Certified correlations of the spin-½ Heisenberg dimer–plaquette chain

Each cell n ∈ ℤ has spins aₙ, bₙ, cₙ and dₙ of length ½ (ħ = 1), and

H = Σₙ [aₙ·bₙ + aₙ·cₙ + bₙ·dₙ + cₙ·dₙ + 0.75 bₙ·cₙ + 0.25 dₙ·aₙ₊₁].

Bound the mean of O = cₙ·aₙ₊₁, averaged over n, in every ground state, and then other correlations.

Bounds, including those on probabilities, are rounded outwards (lower ones down, upper ones up). Widths and probabilities come from the printed bounds.

The spectrum of O runs from −0.75 to 0.25. A matrix-product state of bond dimension χ = 16 has energy at most U = −1.817393 per cell. A ground state of H is a trial state for H + tΣₙO, so if that operator's energy is at least L(t), then t⟨O⟩ ≥ L(t) − U.

For t = 0.25, that operator is the sum of the translates of

K = a₁·b₁ + a₁·c₁ + b₁·d₁ + c₁·d₁ + 0.75 b₁·c₁ + 0.25 d₁·a₂ + 0.25 c₁·a₂.

The sectors of K begin at −1.8181 for total spin ½, −0.760 for 3/2 and 1.3125 for 5/2. So ⟨O⟩ ≥ (−1.819 + 1.817393)/0.25 ≥ −0.007.

For t = −0.25, take

K = a₂·b₂ + a₂·c₂ + b₂·d₂ + c₂·d₂ + 0.75 b₂·c₂ + 0.1875 d₁·a₂ + 0.0625 d₂·a₃ − 0.25 c₂·a₃.

The sectors of K begin at −1.819 for total spin 0, −1.837 for 1, −0.824 for 2 and 1.1875 for 3. So ⟨O⟩ ≤ (−1.837 + 1.817393)/(−0.25) ≤ 0.079.

Averaged over translations, any state's density matrix on the consecutive sites c₁, d₁, a₂, b₂, c₂, d₂, a₃, b₃, c₃, d₃, a₄ (written c₁…a₄) has equal marginals on its first and last seven spins. Minimizing the energy over all such matrices, at round values of t picked with hindsight from the optimization below, gives:

t | L(t) | ⟨O⟩
−0.05 | −1.81906 | ≤ 0.0334
−0.02 | −1.818030 | ≤ 0.0319
−0.01 | −1.817718 | ≤ 0.0325
0.01 | −1.817141 | ≥ 0.0252
0.02 | −1.816876 | ≥ 0.0258
0.05 | −1.81618 | ≥ 0.0242

With t optimized for each side (in places only coarsely), and shown rounded, the interval closes as follows. Each row rests on separate certificates, which are not printed. Widths are fractions of the operator's spectral range.

best cluster tried of each length, by L(0) | L(0) | best t found (lower, upper) | ⟨O⟩ | width | time
a₁…a₂ | −1.8233 | 0.195, −0.23 | 0.001 to 0.121 | 12% | 0.5 s
d₁…a₃ | −1.8187 | 0.093, −0.10 | 0.015 to 0.069 | 5.4% | 0.1 s
a₁…c₂ | −1.8187 | 0.10, −0.109 | 0.017 to 0.067 | 5.0% | 0.2 s
a₁…d₂ | −1.8187 | 0.1025, −0.11 | 0.018 to 0.067 | 4.9% | 0.2 s
a₁…a₃ | −1.81754 | 0.041, −0.042 | 0.023 to 0.038 | 1.5% | 0.6 s
a₁…b₃ | −1.817467 | 0.0298, −0.030 | 0.0245 to 0.0345 | 1.0% | 2 s
c₁…a₄ | −1.817421 | 0.020, −0.020 | 0.0258 to 0.0319 | 0.61% | 10 s

Without any U, c₁…a₄ allows −0.75 to 0.25; with U = −0.87499 (χ = 1), −0.736 to 0.25; with U = −1.574 (χ = 2), −0.323 to 0.235; with U = −1.81723 (χ = 4), 0.020 to 0.037 (valid, but not optimal).

The same method bounds other means. The last two columns, from the density matrix that gives L(0) and from the trial state, are uncertified.

operator | spectral range | proved on c₁…a₄ | width | at L(0) | trial state
aₙ·bₙ | 1 | −0.5028 to −0.4946 | 0.82% | −0.4987 | −0.4987
bₙ·cₙ | 1 | 0.24997 to 0.25 | 0.0030% | 0.25000 | 0.25000
dₙ·aₙ₊₁ | 1 | −0.0436 to −0.0372 | 0.64% | −0.0404 | −0.0401
cₙ·aₙ₊₁ | 1 | 0.0258 to 0.0319 | 0.61% | 0.0288 | 0.0284
aₙ·dₙ | 1 | 0.24900 to 0.24938 | 0.038% | 0.24920 | 0.24918
cₙ·bₙ₊₁ | 1 | −0.0264 to −0.0194 | 0.70% | −0.0229 | −0.0221
aₙ·aₙ₊₁ | 1 | −0.0225 to −0.0162 | 0.63% | −0.0193 | −0.0188
aₙ·bₙ₊₁ | 1 | 0.0123 to 0.0188 | 0.65% | 0.0156 | 0.0145
dₙ·aₙ₊₂ | 1 | −0.001 to 0.012 | 1.3% | 0.008 | 0.002

These averages over n have consequences. The spins aₙ and bₙ are entangled for at least some n, as −0.4946 < −0.25, the limit for separable states, and form a singlet with mean probability 74.4 to 75.3%. The term 0.75 bₙ·cₙ has a positive mean energy, at least 0.187. The sign of ⟨dₙ·aₙ₊₂⟩ stays open.